A particle in a floor plan of twelve rectangles

· A · · · ·
· B · · · ·
· C D · · ·
E F G H I J
K · · L · ·

The columns are 3, 2, 1, 1, 1 and 1 wide, and the rows, from the top, 3, 3, 4, 4 and 1 high. Bound the lowest eigenvalue λ of the continuum −∇² in the lettered region, with ψ = 0 on its walls. Is the five-point finite-difference eigenvalue a bound here?

Bounds are rounded outwards (lower ones down, upper ones up). Gaps and percentages come from the printed bounds.

Enlarging the region lowers λ, so the enclosing 9×15 box gives λ ≥ π²(1/81 + 1/225) ≥ 0.1657. Rounding it into a disc of the same area 64 also lowers it (Faber–Krahn), so λ ≥ 2.4048²π/64 ≥ 0.2838. Along a wall-to-wall chord of length ℓ, the kinetic energy is at least π²/ℓ² per unit probability. Summed over the axis-parallel chords through a point, 1/ℓ² is 1/196 + 1/81 = 277/15876 in F; 1/81 + 1/64 = 145/5184 in G; 1/81 + 1/25 = 106/2025 in E and H; 1/81 + 1/16 = 97/1296 in I and J; 1/196 + 1/9 = 205/1764 in C; 1/64 + 1/9 = 73/576 in D; and no less in A, B, K and L. So λ ≥ 277π²/15876 ≥ 0.1722.

The inscribed 9×4 rectangle EFGHIJ gives λ ≤ 97π²/1296 ≤ 0.7387. A better trial state mixes the normalized ground states of three rectangles, each extended by zero: u₁ on EFGHIJ (9×4, level 0.7387), u₂ on CDFG (3×8, level 1.251) and u₃ on EK (3×5, level 1.492). Where they overlap, (∫uᵢuⱼ, ∫∇uᵢ·∇uⱼ) is (0.429, 0.119) for u₁u₂; (0.332, 0.172) for u₁u₃. These are rounded to the safe side, and ψ = 10u₁ + 3u₂ + u₃ has ∫ψ² ≥ 142.38 and ∫|∇ψ|² ≤ 97.201, so λ ≤ 0.6827.

Hersch's method gives each shared edge its own number p, and adds p∫ψ² over that edge to the energy on one side and −p∫ψ² on the other, which changes nothing in total. Each rectangle then separates into intervals with these Robin coefficients at their ends (∞ at walls), and λ is at least the lowest rectangle's level. The table gives each interval's two coefficients and its ground state, with rounded constants and coordinates measured within the rectangle, and adds up the exact levels, each rounded down.

rectangle | x ends: ground state | y ends: ground state | level ≥
A | (∞, ∞): sin(πx/2) | (−1.38, ∞): sinh(1.38(3−y)) | 2.467 − 1.903 = 0.564
B | (∞, ∞): sin(πx/2) | (−1.38, 1.38): exp(−1.38y) | 2.467 − 1.905 = 0.562
C | (∞, 0.52): sin(1.02x) | (−0.71, 1.38): sinh(0.708(4−y) + 0.57) | 1.042 − 0.502 = 0.540
D | (−0.52, ∞): sin(1.14(1−x)) | (−0.87, ∞): sinh(0.868(4−y)) | 1.309 − 0.754 = 0.555
E | (∞, −0.22): sin(0.325x) | (1.17, ∞): sin(0.657(4−y)) | 0.105 + 0.432 = 0.537
F | (0.22, 0.14): cos(0.410x − 0.49) | (∞, 0.71): sin(0.608y) | 0.168 + 0.370 = 0.538
G | (−0.14, 0.34): cos(0.378x + 0.35) | (∞, 0.87): sin(0.629y) | 0.142 + 0.395 = 0.537
H | (−0.34, 0.55): sin(0.147(1−x) + 0.26) | (3.06, ∞): sin(0.727(4−y)) | 0.021 + 0.528 = 0.549
I | (−0.55, 1.02): sinh(0.281(1−x) + 0.28) | (∞, ∞): sin(πy/4) | −0.079 + 0.616 = 0.537
J | (−1.02, ∞): sinh(0.245(1−x)) | (∞, ∞): sin(πy/4) | −0.061 + 0.616 = 0.555
K | (∞, ∞): sin(πx/3) | (∞, −1.17): sinh(0.726y) | 1.096 − 0.528 = 0.568
L | (∞, ∞): sin(πx) | (∞, −3.06): sinh(3.05y) | 9.869 − 9.280 = 0.589

Hence λ ≥ 0.537, set by E, G and I. Subdividing tightens this. Each row below uses the optimal p on its grid for the lower bound, and Rayleigh–Ritz with piecewise biquadratic functions for the upper one. Graded parts grow as 1:3:5:… from both ends.

parts per side | numbers p | functions | lower | upper | gap/upper | time
1 | 12 | 25 | 0.540 | 0.621 | 13% | 7 ms
2 equal | 72 | 145 | 0.564 | 0.609 | 7.4% | 20 ms
4 equal | 336 | 673 | 0.580 | 0.603 | 3.8% | 40 ms
8 equal | 1440 | 2881 | 0.590 | 0.601 | 1.8% | 0.2 s
8 graded | 1440 | 2881 | 0.5951 | 0.5998 | 0.78% | 0.1 s
16 graded | 5952 | 11905 | 0.5981 | 0.5995 | 0.23% | 0.6 s

The certificate's 0.537 closes 80% of the gap between Faber–Krahn's 0.2838 and the upper bound 0.5995.

On a box, the five-point Laplacian always underestimates λ. On this region it gives, in floating point:

spacing | inner points | eigenvalue | verdict
1/2 | 207 | 0.6117 | too high
1/3 | 502 | 0.6076 | too high
1/4 | 925 | 0.6053 | too high
1/6 | 2155 | 0.6031 | too high
1/8 | 3897 | 0.6020 | too high
1/12 | 8917 | 0.6010 | too high

So it is not a lower bound here.